The order of the low levels of two electrons on charges 1, 1/2, 1/2 and 1/2 (regular tetrahedron, R = 3 bohr)

Two electrons move in the continuum around fixed point charges: X(1), X(2), X(3) and X(4) form a regular tetrahedron of edge R, where R = 3. In atomic units Ĥ = h₁ + h₂ + 1/r₁₂, with h = −∇²/2 − 1/r_X(1) − (1/2)/r_X(2) − (1/2)/r_X(3) − (1/2)/r_X(4). Energies omit the Coulomb energy among the centres, 3·(1/4)/3 + 3·(1/2)/3 = 0.75. The point group is C3v, with X(1) at (0, 0, 1.47), X(2) at (1.73, 0, −0.98), X(3) at (−0.87, 1.50, −0.98) and X(4) at (−0.87, −1.50, −0.98). Levels are numbered 1¹A₁, 2¹A₁, … in each sector. How much of their order can be proved?

Bounds are rounded outwards (lower ones down, upper ones up). Gaps come from the printed numbers.

The states of h below −0.158 are counted by the eigenvalues above 1 of its Birman–Schwinger kernel. Expanding that in 1540 Sturmians, with a bound on the rest, shows that eigenvalue number 30 is at most 0.941, so there are only 29: 10×a₁ + 9×e + a₂. Gaussian orbitals |i⟩ approximate those, and 3×a₁ + 2×e more allow for correlation. Bounds on their residuals prove h ≥ Σ eᵢ|i⟩⟨i| − 0.158(1 − P), where P projects on all 36. These are the main ones used below, with their radius about the centre of charge, their mean inverse distance from each kind of centre (which shows where they sit) and their e:

orbital | √⟨r²⟩ | ⟨1/r_X(1)⟩ | ⟨1/r_X(2)⟩ | e
1a₁ | 1.97 | 0.90 | 0.40 | −1.0385
2a₁ | 2.63 | 0.55 | 0.45 | −0.7130
1e | 3.04 | 0.35 | 0.41 | −0.5938
3a₁ | 4.70 | 0.32 | 0.24 | −0.4206

Without repulsion a configuration has its bare energy, the sum of its e. A state with an electron outside P is only known to lie above −1.0385 − 0.158 = −1.1965, a ceiling on every bound from these orbitals. Bazley's projection restores part of the repulsion: by Cauchy–Schwarz, 1/r₁₂ is at least the operator that is (Q r₁₂ Q)⁻¹ on a set Q of configurations and 0 elsewhere, so that replacement lowers every level. Here Q holds all 1296 products, and the true Ĥ in the same space gives upper bounds (27 s). Each gap is relative to the level's distance below the one-electron ion at −1.038.

level | leading configuration (uncertified) | its bare energy | lower | upper | gap
1¹A₁ | (1a₁)² 82% | −1.0385 − 1.0385 = −2.0770 | −1.622 | −1.606 | 2.8%
1³A₁ | 1a₁ 2a₁ 95% | −1.0385 − 0.7130 = −1.7515 | −1.453 | −1.447 | 1.5%
1³E | 1a₁ 1e 93% | −1.0385 − 0.5938 = −1.6323 | −1.349 | −1.342 | 2.3%
2¹A₁ | 1a₁ 2a₁ 64% | −1.0385 − 0.7130 = −1.7515 | −1.330 | −1.311 | 7.0%
1¹E | 1a₁ 1e 80% | −1.0385 − 0.5938 = −1.6323 | −1.310 | −1.297 | 5.0%
2³A₁ | 1a₁ 3a₁ 82% | −1.0385 − 0.4206 = −1.4591 | −1.239 | −1.235 | 2.0%
3¹A₁ | 1a₁ 3a₁ 63% | −1.0385 − 0.4206 = −1.4591 | −1.222 | −1.215 | 4.0%

The same calculation puts every other level at −1.197 or above, so exactly 3·1 + 1·2 + 2·3 + 1·6 = 17 states lie lower, counting each level's spin and spatial degeneracy. The proved order is 1¹A₁ < 1³A₁ < 1³E < 2¹A₁ < 1¹E < 2³A₁ < 3¹A₁. Repulsion puts 1³E below 2¹A₁, although 1a₁ 1e starts 0.1192 above 1a₁ 2a₁.

Separate Temple–Lehmann bounds with correlated Gaussians narrow 1¹A₁ to [−1.6094758, −1.6094494], 1³A₁ to [−1.4488369, −1.4487924] and 1³E to [−1.344078, −1.343878].

Where one configuration makes up at least half of both a triplet and a singlet of the same symmetry, the best of these enclosures test Hund's rule. The means are those of the pure configuration in each spin:

configuration | levels | ⟨r₁₂⟩ | ⟨1/r₁₂⟩ | singlet − triplet | lower level
1a₁ 2a₁ | 1³A₁, 2¹A₁ | 3.53, 2.69 | 0.323, 0.521 | [0.1187924, 0.1378369] | triplet
1a₁ 1e | 1³E, 1¹E | 3.68, 3.17 | 0.313, 0.403 | [0.033878, 0.047078] | triplet
1a₁ 3a₁ | 2³A₁, 3¹A₁ | 4.60, 4.46 | 0.254, 0.311 | [0.013, 0.024] | triplet